Counting the bound states of the well e^(−r⁴)

In the continuum in three dimensions, H = −∇² + V(r) (ħ = 1, mass ½), with V(r) = −250e^(−r⁴). For E = 0, −80 and −150, limit the number N(ℓ) of levels below E with angular momentum ℓ, and the total Σ(2ℓ + 1)N(ℓ).

Limits and their constants are rounded outwards to the digits shown (lower ones down, upper ones up), before being turned into whole counts. The tables' limits and the percentages come from the printed numbers.

In t = ln r, N(ℓ) counts the levels of −d²/dt² − q below −λ², where λ = ℓ + ½ and q = r²(E − V). At E = 0, q = 250r²e^(−r⁴), which peaks at r ≈ 0.84. As q ≤ 107.23 ≤ 10.5², only ℓ ≤ 9 can count (Hardy). Each nodal interval needs its own share of ∫q₊^p dt, where q₊ = max(q, 0) (Bargmann for p = 1, otherwise Glaser–Martin–Grosse–Thirring):
∫q₊ dt = 62.5√π ≈ 110.78, times 1/2, gives N ≤ 55.39/λ
∫q₊² dt = 7812.5, times 3/16, gives N ≤ 1465/λ³
∫q₊⁴ dt = 244140625/4 ≈ 6.1035×10⁷, times 945/8192, gives N ≤ 7041000/λ⁷
∫√q₊ dt ≈ 17.043, times 2/π, gives N ≤ 10.85, as V is monotonic (Calogero–Cohn)
Solvable wells in t, with y ∝ r^b, give both limits. Morse's c + A(2y − y²) has ⌈(√A − √(λ² − c))/|b| − ½⌉ levels. Pöschl and Teller's c + Ay/(1 + y)² has ⌈(√(A + b²/4) − 2√(λ² − c))/b − ½⌉ levels. A negative count means none. Interval arithmetic proves:
(a) Aimed at ℓ = 6, y = (r/0.84)^(5/4) allows q ≥ −81.28 + 180(2y − y²), so N ≥ ⌈10.233 − 4√(λ² + 81.28)/5⌉.
(b) Aimed at ℓ = 0, y = (r/0.88)² allows q ≥ −0.06 + 99(2y − y²), so N ≥ ⌈4.474 − √(λ² + 0.06)/2⌉.
(c) Aimed at ℓ = 6, y = (r/0.79)⁴ allows q ≤ 17.7 + 376y/(1 + y)², so N ≤ ⌈4.374 − √(λ² − 17.7)/2⌉ for λ² > 17.7.
(d) Aimed at ℓ = 0, y = (r/0.76)^(5/2) allows q ≤ 0.14 + 440y/(1 + y)², so N ≤ ⌈7.906 − 4√(λ² − 0.14)/5⌉.
The table has the three integral limits that depend on λ, which are to be rounded down, and the lettered ones, which are to be rounded up. Then come the range that all the limits prove, Calogero and Cohn's included, and the true N from a validated node count.
ℓ | p=1 | p=2 | p=4 | (a) | (b) | (c) | (d) | proved | N
0 | 110.8 | 11800 | 902000000 | 3.009 | 4.19 | none | 7.65 | 5–8 | 5
1 | 36.93 | 435 | 413000 | 2.92 | 3.71 | none | 6.75 | 4–7 | 5
2 | 22.2 | 93.8 | 11600 | 2.74 | 3.21 | none | 5.93 | 4–6 | 4
3 | 15.9 | 34.2 | 1100 | 2.49 | 2.71 | none | 5.13 | 3–6 | 4
4 | 12.4 | 16.1 | 189 | 2.17 | 2.22 | 3.58 | 4.32 | 3–4 | 3
5 | 10.1 | 8.81 | 46.3 | 1.78 | 1.72 | 2.61 | 3.52 | 2–3 | 3
6 | 8.53 | 5.34 | 14.4 | 1.34 | 1.22 | 1.90 | 2.72 | 2 | 2
7 | 7.39 | 3.48 | 5.28 | 0.85 | 0.72 | 1.27 | 1.92 | 1–2 | 1
8 | 6.52 | 2.39 | 2.20 | 0.32 | 0.22 | 0.69 | 1.12 | 1 | 1
9 | 5.84 | 1.71 | 1.01 | −0.25 | −0.28 | 0.12 | 0.32 | 0–1 | 0
The total, 186, is bracketed by 5 + 12 + 20 + 21 + 27 + 22 + 26 + 15 + 17 = 165 and 8 + 21 + 30 + 42 + 36 + 33 + 26 + 30 + 17 + 19 = 262. For ℓ ≤ 9, Bargmann alone allows 1057, and all the integrals 501. Numerically, as λ rises from ½, N drops at λ ≈ 1.84, 3.66, 5.52, 7.44 and 9.39. These have Σλ ≈ 27.85 and Σλ³ ≈ 1463, which are 50% and 99.9% of their Lieb–Thirring limits, 55.39 and 1465.

At E = −80, q = 250r²e^(−r⁴) − 80r², which peaks at r ≈ 0.73 and vanishes at 1.03. As q ≤ 57.66 ≤ 8.5², only ℓ ≤ 7 can count. The integrals are about 53.552, 2035.6, 4612700 and 11.263, so N ≤ 26.78/λ, 381.7/λ³, 532200/λ⁷ and 7.18.
(a) Aimed at ℓ = 0, y = (r/0.73)² allows q ≥ −0.07 + 47(2y − y²), so N ≥ ⌈2.927 − √(λ² + 0.07)/2⌉.
(b) Aimed at ℓ = 5, y = (r/0.69)⁶ allows q ≤ 21.52 + 164y/(1 + y)², so N ≤ ⌈1.693 − √(λ² − 21.52)/3⌉ for λ² > 21.52.
(c) Aimed at ℓ = 0, y = (r/0.66)^(5/2) allows q ≤ 0.06 + 236y/(1 + y)², so N ≤ ⌈5.666 − 4√(λ² − 0.06)/5⌉.
ℓ | p=1 | p=2 | p=4 | (a) | (b) | (c) | proved | N
0 | 53.6 | 3060 | 68200000 | 2.64 | none | 5.32 | 3–6 | 3
1 | 17.9 | 114 | 31200 | 2.16 | none | 4.49 | 3–5 | 3
2 | 10.8 | 24.5 | 872 | 1.67 | none | 3.68 | 2–4 | 2
3 | 7.66 | 8.91 | 82.8 | 1.17 | none | 2.88 | 2–3 | 2
4 | 5.96 | 4.19 | 14.3 | 0.67 | none | 2.08 | 1–3 | 1
5 | 4.87 | 2.30 | 3.50 | 0.17 | 0.71 | 1.28 | 1 | 1
6 | 4.12 | 1.39 | 1.09 | −0.33 | 0.18 | 0.47 | 0–1 | 1
7 | 3.58 | 0.91 | 0.40 | −0.83 | −0.27 | −0.33 | 0 | 0
The total, 69, is bracketed by 3 + 9 + 10 + 14 + 9 + 11 = 56 and 6 + 15 + 20 + 21 + 27 + 11 + 13 = 113.

At E = −150, q = 50r²(5e^(−r⁴) − 3), which peaks at r ≈ 0.62 and vanishes at 0.845. As q ≤ 25.25 ≤ 5.5², only ℓ ≤ 4 can count. The integrals are about 22.597, 373.39, 161470 and 7.2497, so N ≤ 11.30/λ, 70.02/λ³, 18630/λ⁷ and 4.62.
(a) Aimed at ℓ = 3, y = (r/0.62)² allows q ≥ −8.92 + 34(2y − y²), so N ≥ ⌈2.415 − √(λ² + 8.92)/2⌉.
(b) Aimed at ℓ = 0, y = (r/0.62)^(5/2) allows q ≥ 25(2y − y²), so N ≥ ⌈1.500 − 2λ/5⌉.
(c) Aimed at ℓ = 3, y = (r/0.58)⁶ allows q ≤ 8.34 + 80y/(1 + y)², so N ≤ ⌈1.073 − √(λ² − 8.34)/3⌉ for λ² > 8.34.
(d) Aimed at ℓ = 0, y = (r/0.5)³ allows q ≤ 0.17 + 120y/(1 + y)², so N ≤ ⌈3.186 − 2√(λ² − 0.17)/3⌉.
ℓ | p=1 | p=2 | p=4 | (a) | (b) | (c) | (d) | proved | N
0 | 22.6 | 561 | 2390000 | 0.90 | 1.30 | none | 2.998 | 2–3 | 2
1 | 7.54 | 20.8 | 1100 | 0.74 | 0.90 | none | 2.23 | 1–3 | 2
2 | 4.52 | 4.49 | 30.6 | 0.46 | 0.50 | none | 1.55 | 1–2 | 1
3 | 3.23 | 1.64 | 2.90 | 0.11 | 0.10 | 0.42 | 0.87 | 1 | 1
4 | 2.52 | 0.77 | 0.50 | −0.29 | −0.30 | −0.07 | 0.20 | 0 | 0
The total, 20, is bracketed by 2 + 3 + 5 + 7 = 17 and 3 + 9 + 10 + 7 = 29.